Local energies for atoms coupled to cavities on two squares that share a corner

The bonds ⟨ij⟩ are 1–2, 1–3, 2–4, 3–4, 4–5, 4–6, 5–7, 6–7. N bosonic excitations hop by −Σ t(bᵢ†bⱼ + bⱼ†bᵢ). On sites 1, 2, 3, 5, 6 and 7 a two-level atom holds at most one, at energy δ, and elsewhere a cavity holds any number, at energy 0. Enclose the lowest eigenvalue E₀ for
  (a) N = 3; t = 2 on 1–2, 1–3, 5–7, 6–7 and 1 elsewhere; δ = −3
  (b) N = 3; t = 1; δ = −2

Bounds are rounded outwards (lower ones down, upper ones up). Percentages come from the rounded numbers as printed.

(a) Use the symmetric wavefunction ψ of the N positions, labelled by the sites' occupations. A hop from a site with n bosons then carries a factor n. No off-diagonal element is positive, so by Perron–Frobenius some ground state is nonnegative and has every symmetry. Up to the site permutations (1 7)(2 5 3 6) and (2 3), the amplitudes (with their weights) are ψ₁ on 1110000 (12), ψ₂ on 1101000 (24), ψ₃ on 1100100 (48), ψ₄ on 1100001 (24), ψ₅ on 1002000 (6), ψ₆ on 1001100 (24), ψ₇ on 1001001 (6), ψ₈ on 1000110 (12), ψ₉ on 0111000 (12), ψ₁₀ on 0110100 (24), ψ₁₁ on 0102000 (12), ψ₁₂ on 0101100 (24), ψ₁₃ on 0003000 (1). The weight w counts the configurations that share an amplitude, times N!/Π nᵢ!. H is symmetric for the squared norm Σ wψ², and ⟨H⟩ = Σ wψ(Hψ)/Σ wψ². On the amplitudes, H acts as
  (Hψ)₁ = −9ψ₁ − 2ψ₂
  (Hψ)₂ = −ψ₁ − 6ψ₂ − 2ψ₃ − ψ₅ − 2ψ₉
  (Hψ)₃ = −ψ₂ − 9ψ₃ − 2ψ₄ − ψ₆ − 2ψ₁₀
  (Hψ)₄ = −4ψ₃ − 9ψ₄ − ψ₇ − 2ψ₈
  (Hψ)₅ = −4ψ₂ − 3ψ₅ − 4ψ₆ − 4ψ₁₁
  (Hψ)₆ = −2ψ₃ − ψ₅ − 6ψ₆ − 2ψ₇ − ψ₈ − 4ψ₁₂
  (Hψ)₇ = −4ψ₄ − 8ψ₆ − 6ψ₇
  (Hψ)₈ = −4ψ₄ − 2ψ₆ − 9ψ₈ − 4ψ₁₀
  (Hψ)₉ = −4ψ₂ − 6ψ₉ − 2ψ₁₀ − 2ψ₁₁
  (Hψ)₁₀ = −4ψ₃ − 2ψ₈ − ψ₉ − 9ψ₁₀ − 2ψ₁₂
  (Hψ)₁₁ = −2ψ₅ − 2ψ₉ − 3ψ₁₁ − 4ψ₁₂ − ψ₁₃
  (Hψ)₁₂ = −4ψ₆ − 2ψ₁₀ − 2ψ₁₁ − 6ψ₁₂
  (Hψ)₁₃ = −12ψ₁₁
The row sums are −11, −12, −15, −16, −15, −16, −18, −19, −14, −18, −12, −14, −12, so E₀ ≥ −19 (Gershgorin).

For any positive ψ, the lowest level is a weighted average of the entry-by-entry ratios Hψ/ψ, as the overlap of ψ with that nonnegative ground state shows. So the least ratio is a lower bound (Barta), while ⟨H⟩ is an upper bound. ψ = (1, 1, 2, 3, 2, 3, 4, 4, 2, 3, 2, 2, 2) gives Hψ = (−11, −17, −34, −47, −30, −44, −60, −66, −26, −49, −24, −34, −24), with ratios of about −11, −17, −17, −15.67, −15, −14.67, −15, −16.5, −13, −16.33, −12, −17, −12. The least gives E₀ ≥ −17, and ⟨H⟩ = (−132 − 408 − 3264 − 3384 − 360 − 3168 − 1440 − 3168 − 624 − 3528 − 576 − 1632 − 48)/(12 + 24 + 192 + 216 + 24 + 216 + 96 + 192 + 48 + 216 + 48 + 96 + 4) = −5433/346 ≤ −15.7023.

ψ = (1, 3, 7, 9, 5, 8, 10, 13, 4, 10, 4, 6, 3) gives Hψ = (−15, −46, −112, −145, −75, −124, −160, −209, −64, −160, −57, −96, −48), with ratios of about −15, −15.33, −16, −16.11, −15, −15.5, −16, −16.08, −16, −16, −14.25, −16, −16. The least gives E₀ ≥ −145/9 ≥ −16.1112, and ⟨H⟩ = (−180 − 3312 − 37632 − 31320 − 2250 − 23808 − 9600 − 32604 − 3072 − 38400 − 2736 − 13824 − 144)/(12 + 216 + 2352 + 1944 + 150 + 1536 + 600 + 2028 + 192 + 2400 + 192 + 864 + 9) ≤ −15.9169.

Hence −16.1112 ≤ E₀ ≤ −15.9169, a gap of 2.8% of the trial energy's depth below the best unsymmetrized configuration (at −9). Numerically (uncertified) E₀ ≈ −15.9312, so the lower bound has 93% of the slack.

(b) Now
  (Hψ)₁ = −6ψ₁ − 2ψ₂
  (Hψ)₂ = −ψ₁ − 4ψ₂ − 2ψ₃ − ψ₅ − ψ₉
  (Hψ)₃ = −ψ₂ − 6ψ₃ − ψ₄ − ψ₆ − ψ₁₀
  (Hψ)₄ = −2ψ₃ − 6ψ₄ − ψ₇ − ψ₈
  (Hψ)₅ = −4ψ₂ − 2ψ₅ − 4ψ₆ − 2ψ₁₁
  (Hψ)₆ = −2ψ₃ − ψ₅ − 4ψ₆ − ψ₇ − ψ₈ − 2ψ₁₂
  (Hψ)₇ = −4ψ₄ − 4ψ₆ − 4ψ₇
  (Hψ)₈ = −2ψ₄ − 2ψ₆ − 6ψ₈ − 2ψ₁₀
  (Hψ)₉ = −2ψ₂ − 4ψ₉ − 2ψ₁₀ − 2ψ₁₁
  (Hψ)₁₀ = −2ψ₃ − ψ₈ − ψ₉ − 6ψ₁₀ − 2ψ₁₂
  (Hψ)₁₁ = −ψ₅ − 2ψ₉ − 2ψ₁₁ − 4ψ₁₂ − ψ₁₃
  (Hψ)₁₂ = −2ψ₆ − 2ψ₁₀ − 2ψ₁₁ − 4ψ₁₂
  (Hψ)₁₃ = −12ψ₁₁
The row sums are −8, −9, −10, −10, −12, −11, −12, −12, −10, −12, −10, −10, −12, so E₀ ≥ −12.

ψ = (2, 3, 3, 3, 4, 4, 4, 5, 4, 5, 4, 4, 5) gives Hψ = (−18, −28, −33, −33, −44, −43, −44, −54, −40, −53, −41, −42, −48), with ratios of about −9, −9.33, −11, −11, −11, −10.75, −11, −10.8, −10, −10.6, −10.25, −10.5, −9.6. The least gives E₀ ≥ −11, and ⟨H⟩ = (−432 − 2016 − 4752 − 2376 − 1056 − 4128 − 1056 − 3240 − 1920 − 6360 − 1968 − 4032 − 240)/(48 + 216 + 432 + 216 + 96 + 384 + 96 + 300 + 192 + 600 + 192 + 384 + 25) ≤ −10.5551.

ψ = (3, 7, 10, 11, 13, 14, 15, 17, 10, 15, 11, 12, 13) gives Hψ = (−32, −74, −107, −118, −132, −145, −160, −182, −106, −161, −116, −128, −132), with ratios of about −10.67, −10.57, −10.7, −10.73, −10.15, −10.36, −10.67, −10.71, −10.6, −10.73, −10.55, −10.67, −10.15. The least gives E₀ ≥ −161/15 ≥ −10.7334, and ⟨H⟩ = (−1152 − 12432 − 51360 − 31152 − 10296 − 48720 − 14400 − 37128 − 12720 − 57960 − 15312 − 36864 − 1716)/(108 + 1176 + 4800 + 2904 + 1014 + 4704 + 1350 + 3468 + 1200 + 5400 + 1452 + 3456 + 169) ≤ −10.6154.

Hence −10.7334 ≤ E₀ ≤ −10.6154, a gap of 2.6% of the trial energy's depth below the best unsymmetrized configuration (at −6). Numerically E₀ ≈ −10.6205, so the lower bound has 96% of the slack.